The best order of 7 unequal parallel dipoles in a linear harmonic trap

7 classical particles move on the x axis: 2 of kind A (moment q = 1, trap energy 0.5x²), 2 of kind B (moment q = 2, trap energy x²) and 3 of kind C (moment q = 3, trap energy 1.5x²). A pair at distance r adds qq′/r³. Find the order in the ground state, and enclose its energy E₀.

Bounds, including the cost of other orders, are rounded outwards (lower ones down, upper ones up), and the closest rival's energy down and its slack up. Percentages come from the printed bounds.

Clusters first. Write each trap energy as kx²/2. The k total 15, so Lagrange's identity bounds the trap energy below by Σ_pairs kk′r²/30, and each pair can be minimized alone.
pair | number | energy | best r | minimum
AA | 1 | (1/30)r² + 1/r³ | 2.141 | 0.2547
AB | 4 | (1/15)r² + 2/r³ | 2.141 | 0.5094
AC | 6 | (1/10)r² + 3/r³ | 2.141 | 0.7641
BB | 1 | (2/15)r² + 4/r³ | 2.141 | 1.0188
BC | 6 | (1/5)r² + 6/r³ | 2.141 | 1.5281
CC | 3 | (3/10)r² + 9/r³ | 2.141 | 2.2922
So E₀ ≥ 23.94. The sum of a triple's three such pair energies has the minimum (certified as below) ABA 1.563 (×2), ACA 2.093 (×3), ABB 2.570 (×2), ACB 3.383 (×12), ACC 4.647 (×6), BCB 5.165 (×3), BCC 6.898 (×6), CCC 9.080 (×1). Each pair lies in 5 triples, and dividing the total by 5 gives E₀ ≥ 29.79. The 35 clusters of 4, divided by 10, give 35.38. The 21 clusters of 5, divided by 10, give 40.74.

In a fixed order each pair energy is convex in x′ − x, so it lies above its tangent at trial positions, a constant force 3qq′/r⁴. The particles then decouple. With G the net force on one from the others, minimizing kx²/2 − Gx gives E ≥ E_trial − Σ (kx − G)²/(2k) for that whole order. Take ABCCCBA at −3.65, −2.49, −1.25, 0, 1.25, 2.49, 3.65. For each later particle, a row gives the distance, the pair energy and the force on that particle.
A₁ | 1.16, 1.28132, 3.314 | 2.4, 0.21701, 0.271 | 3.65, 0.06169, 0.051 | 4.9, 0.0255, 0.016 | 6.14, 0.00864, 0.004 | 7.3, 0.00257, 0.001
B₂ | 1.24, 3.14692, 7.614 | 2.49, 0.38865, 0.468 | 3.74, 0.11469, 0.092 | 4.98, 0.03239, 0.02 | 6.14, 0.00864, 0.004
C₃ | 1.25, 4.608, 11.059 | 2.5, 0.576, 0.691 | 3.74, 0.11469, 0.092 | 4.9, 0.0255, 0.016
C₄ | 1.25, 4.608, 11.059 | 2.49, 0.38865, 0.468 | 3.65, 0.06169, 0.051
C₅ | 1.24, 3.14692, 7.614 | 2.4, 0.21701, 0.271
B₆ | 1.16, 1.28132, 3.314
particle | G | kx | slack
A₁ | −3.657 | −3.65 | 2.5×10⁻⁵
B₂ | −4.884 | −4.98 | 0.0023
C₃ | −3.973 | −3.75 | 0.0083
C₄ | 0 | 0 | 0
C₅ | 3.973 | 3.75 | 0.0083
B₆ | 4.884 | 4.98 | 0.0023
A₇ | 3.657 | 3.65 | 2.5×10⁻⁵
The rows' pair energies sum to 1.59673 + 3.69129 + 5.32419 + 5.05834 + 3.36393 + 1.28132, and the trap adds 30.41020. The minimum for ABCCCBA is therefore in [50.704, 50.727].

trial for ABCCCBA | lower | upper | gap/E₀
equal spacing 1.2 from −3.6, matched to the equilibrium | 48.7 | 51.0 | 4.5%
equilibrium rounded to 0.1 | 47.2 | 50.9 | 7.3%
equilibrium rounded to 0.01 | 50.704 | 50.727 | 0.045%
equilibrium rounded to 0.001 | 50.72471 | 50.72526 | 0.0011%
Measured from the final upper bound, the cluster bounds leave 53%, 41%, 30% and 20%.

The closest rival, ABBCCCA, taken at −3.75, −2.6, −1.48, −0.33, 0.91, 2.22, 3.51, has the unbalanced forces 0.0005, 0.17, −0.137, −0.075, 0.015, 0.033, −0.007, so it can't go below its energy less its slack, 51.515 − 0.014 = 51.501. Certifying all 108 orders (up to reflection) at their equilibria, in interval arithmetic, took 0.3 s. The table has the lowest 14 and the highest two.
rank | order | spacings | E, at least
1 | ABCCCBA | 1.16, 1.24, 1.25, 1.25, 1.24, 1.16 | 50.72524
2 | ABBCCCA | 1.15, 1.11, 1.15, 1.24, 1.31, 1.29 | 51.514
3 | ABCCBCA | 1.16, 1.23, 1.25, 1.14, 1.19, 1.28 | 51.649
4 | AACCCBB | 0.98, 1.12, 1.27, 1.24, 1.19, 1.20 | 51.698
5 | AABCCCB | 0.97, 1.01, 1.18, 1.24, 1.28, 1.33 | 51.84
6 | ABCBCCA | 1.16, 1.23, 1.13, 1.13, 1.31, 1.29 | 51.88
7 | ABCCCAB | 1.16, 1.23, 1.25, 1.25, 1.05, 1.02 | 51.98
8 | AACCBCB | 0.98, 1.12, 1.26, 1.13, 1.15, 1.32 | 52.37
9 | AACBCCB | 0.98, 1.11, 1.15, 1.13, 1.27, 1.33 | 52.39
10 | ACBCBCA | 1.28, 1.18, 1.13, 1.13, 1.18, 1.28 | 52.59
11 | ABACCCB | 1.14, 0.95, 1.00, 1.23, 1.27, 1.33 | 52.65
12 | ACCCBAB | 1.29, 1.31, 1.24, 1.14, 0.94, 1.01 | 52.89
13 | ACBBCCA | 1.28, 1.18, 1.02, 1.12, 1.30, 1.28 | 52.91
14 | ACBCCAB | 1.28, 1.18, 1.13, 1.24, 1.05, 1.02 | 52.91
107 | CBBAACC | 1.21, 1.02, 0.84, 0.72, 0.94, 1.34 | 60.23
108 | CBAABCC | 1.20, 0.86, 0.72, 0.84, 1.11, 1.35 | 60.23
The first equilibrium's energy is at most 50.72525. So 50.72524 ≤ E₀ ≤ 50.72525, and the ground state is ABCCCBA. Any inequivalent order costs at least 0.78 more, about 1.5% of E₀.